Certified bond orders and charges of a wheel with 8 spokes in the extended Hubbard model

The nine sites have one orbital each, and the 16 bonds are 1–2–…–9, 1–8, 1–9, 2–9, 3–9, 4–9, 5–9, 6–9 and 7–9. The Hamiltonian is H = −t Σ hᵢⱼ + U Σ nᵢ↑nᵢ↓ + V Σ (nᵢ − 1)(nⱼ − 1), where hᵢⱼ = Σσ (c†ᵢσ cⱼσ + h.c.) hops along a bond. Here t = 1, U = 2 and V = 1 on the bonds, so energies are in units of t.

Consider the lowest state of this finite lattice model with eight electrons and total spin S = Sᶻ = 0, or the equal mixture if there are several. We bound its expectation values of nine local operators X, such as h₁₂, n₁, n₉↑n₉↓ and S₁·S₂. A bond's order is ⟨hᵢⱼ⟩/2.

Bounds are rounded outwards (lower ones down, upper ones up, after a tiny safety margin that can shift even round values). Ratios and percentages come from the printed numbers.

The one-electron levels are −4, −1.414 (twice), 0 (twice), 1.414 (twice) and 2 (twice), so eight free electrons leave an open shell, with two in the two orbitals at 0. A Lanczos vector of spin 0 over 15,876 determinants shows that the lowest singlet has ⟨H⟩ ≤ −11.9794, against −11.6964 for the best determinant found, a correlation energy of 0.2830. So that singlet's ⟨X⟩ lies between the least and greatest values over all moments that obey its ceiling on ⟨H⟩, make ⟨A†B⟩ a positive semidefinite matrix, and have ⟨A†Z⟩ = 0 for Z = Σnᵢ − 8 and the total Sᶻ and S⁺. They are also invariant under spin rotations and the 16 permutations of the sites that preserve H. A and B run over 1, cᵢσ, nᵢ, nᵢ↑nᵢ↓, cᵢ↑cᵢ↓ and the spins Sᵢ and the families below, together with adjoints, spin-rotated images and i ↔ j.

level | added | moments | ⟨H⟩ ≥ | room under the ceiling | room/correlation energy | seconds for all X
1 | nᵢ↓cᵢ↑ on the 9 sites | 46 | −14.1278 | 2.1484 | 759% | 0.9
2 | c†c and cc on all 36 pairs (the D, Q and G conditions); Sᶻᵢcⱼ↑ + S⁻ᵢcⱼ↓ on the 16 bonds | 234 | −12.1123 | 0.1329 | 47% | 9.0
3 | nᵢcⱼ↑ on the 16 bonds; c†ⱼ↓cᵢ↑cᵢ↓ on the 16 bonds; Sᶻᵢcₖ↑ + S⁻ᵢcₖ↓ on the 20 pairs i, k two bonds apart | 610 | −12.0792 | 0.0998 | 35% | 44
4 | stationarity conditions, ⟨[H, A†B]⟩ = 0, true of any eigenstate, for A and B of the form cᵢ↑ or nᵢ↓cᵢ↑ | 611 | −12.0790 | 0.0996 | 35% | 30

Each end of each interval on ⟨X⟩ has its own verified certificate.

X | level 1 | level 2 | level 3 | level 4 | symmetry-averaged trial state
h₁₂ | [0.70, 1.19] | [0.920, 1.051] | [0.930, 1.045] | [0.948, 1.020] | 0.998
h₁₉ | [0.22, 0.71] | [0.606, 0.700] | [0.619, 0.699] | [0.641, 0.677] | 0.670
h₁₂ − h₁₉ | [0.00, 0.97] | [0.23, 0.44] | [0.240, 0.418] | [0.278, 0.364] | 0.328
n₁ | [0.794, 0.988] | [0.882, 0.934] | [0.8872, 0.9317] | [0.9015, 0.9151] | 0.9114
n₉ | [0.09, 1.65] | [0.53, 0.95] | [0.546, 0.902] | [0.679, 0.788] | 0.709
n₁↑n₁↓ | [0.03, 0.40] | [0.108, 0.239] | [0.119, 0.236] | [0.134, 0.234] | 0.150
n₉↑n₉↓ | [−0.01, 0.77] | [0.04, 0.25] | [0.055, 0.218] | [0.108, 0.172] | 0.122
S₁·S₂ | [−0.62, 0.45] | [−0.234, −0.070] | [−0.225, −0.080] | [−0.215, −0.082] | −0.189
S₁·S₉ | [−0.092, −0.005] | [−0.059, −0.030] | [−0.0541, −0.0337] | [−0.0475, −0.0410] | −0.0436

Level 2 proves that ⟨h₁₂⟩ > ⟨h₁₉⟩. Subtracting level 4's intervals of h₁₂ and h₁₉ would give [0.271, 0.379], 1.26 times as wide as bounding the difference itself. Stationarity narrows the intervals by 8% for S₁·S₂ up to 69% for n₁.

A worse trial state raises the ceiling. At level 3 the interval for h₁₉ then grows like this:

ceiling raised by | room | interval | width/√room
0 | 0.0998 | [0.619, 0.699] | 0.25
0.1 | 0.1998 | [0.592, 0.705] | 0.25
0.3 | 0.3998 | [0.545, 0.708] | 0.26
1 | 1.0998 | [0.395, 0.708] | 0.30

From the first row to the third, the width goes as the room to the power 0.51, near the ½ expected if the least energy at fixed ⟨X⟩ is quadratic in ⟨X⟩.